Quantum Max Cut on a graph with 6 vertices and 8 edges, with weights

On 6 qubits, hᵢⱼ = (1 − SWAPᵢⱼ)/2 projects on a singlet. Bound the top eigenvalue λ of Σ w hᵢⱼ over the 8 edges:
w = 2 on 2–3, 3–4, 3–6, 4–5, 5–6
w = 1 on 1–2, 1–3, 2–4

Bounds are rounded outwards (lower ones down, upper ones up). Percentages come from the printed bounds, and the share of λ that the matching achieves is rounded down.

Any state's score bounds λ from below. A maximum cut, {1,2,4,6} | {3,5}, misses 1–2, 2–4, and scores 11/2 as a product state. Singlets on the matching 1–2, 3–6, 4–5 leave 1/4 on the other edges, and score 5 + 8/4 = 7.

From above, a star of d edges has Σh ≤ (d+1)/2, so the positive parts of 2⟨h⟩ − 1 form a fractional matching. Its dual, yᵢ + yⱼ ≥ w with y = 2 on {3,5} and 1 on {2} (0 elsewhere), gives λ ≤ (13 + 5)/2 = 9.

Squares of Hermitian operators are nonnegative, and expand by h² = h and {hᵢⱼ, hᵢₖ} = (hᵢⱼ + hᵢₖ − hⱼₖ)/2.
  (7 − 3h₂₃ − 4(h₃₄ + h₃₆))² = 49 − 21h₂₃ − 26(h₃₄ + h₃₆) − 6(h₂₄ + h₂₆) − 8h₄₆, weight 11
  (5 − 2h₂₄ − 3(h₃₄ + h₄₅))² = 25 − 10h₂₄ − 13.5(h₃₄ + h₄₅) − 3(h₂₃ + h₂₅) − 4.5h₃₅, weight 24
  (3 − 2(h₄₅ + h₅₆))² = 9 − 6(h₄₅ + h₅₆) − 2h₄₆, weight 48
  (3 − 2(h₃₆ + h₅₆))² = 9 − 6(h₃₆ + h₅₆) − 2h₃₅, weight 54
  (3 − 2(h₁₂ + h₁₃ + h₂₃))² = 9 − 6(h₁₂ + h₁₃ + h₂₃), weight 51
The weighted sum is ≥ 0, with constant 11×49 + 24×25 + 48×9 + 54×9 + 51×9 = 2516. Dropping non-edges, each coefficient of −h should reach 306w:
  1–2: 51×6 = 306
  1–3: 51×6 = 306
  2–3: 11×21 + 24×3 + 51×6 = 609, short by 3
  2–4: 11×6 + 24×10 = 306
  3–4: 11×26 + 24×13.5 = 610, short by 2
  3–6: 11×26 + 54×6 = 610, short by 2
  4–5: 24×13.5 + 48×6 = 612
  5–6: 48×6 + 54×6 = 612
Since h ≤ 1, λ ≤ (2516 + 7)/306 < 8.2451.

Diagonalization certifies 8.03290 ≤ λ ≤ 8.03291. Measured from the lower end, the stars are 12% off and these squares 2.6%. At level k of a hierarchy, a semidefinite program finds the best sum of squares of degree-k polynomials in Paulis or swaps:
  Pauli level 1 (15 moments): λ ≤ 10.5050, 31% off
  swap level 1 (60 moments): λ ≤ 8.03309, 0.0024% off
  Pauli level 2 (60 moments): λ ≤ 8.03291, <0.001% off
  swap level 2 (75 moments, 0.2 s): λ ≤ 8.03291, <0.001% off

Total spin 3 scores 0. For each lower total spin S, the top eigenvalue, and its bound from swap level 1 with ⟨hS²⟩ = S(S+1)⟨h⟩ imposed:
  S = 2, irrep [5,1], dimension 6 − 1 = 5: 4.813; bound 4.814
  S = 1, irrep [4,2], dimension 15 − 6 = 9: 7.389; bound 7.398
  S = 0, irrep [3,3], dimension 20 − 15 = 5: 8.033; bound 8.033
Only S = 0 has a bound reaching λ.

By the printed squares alone, the matching achieves 7/8.2451 ≥ 84.8% of λ.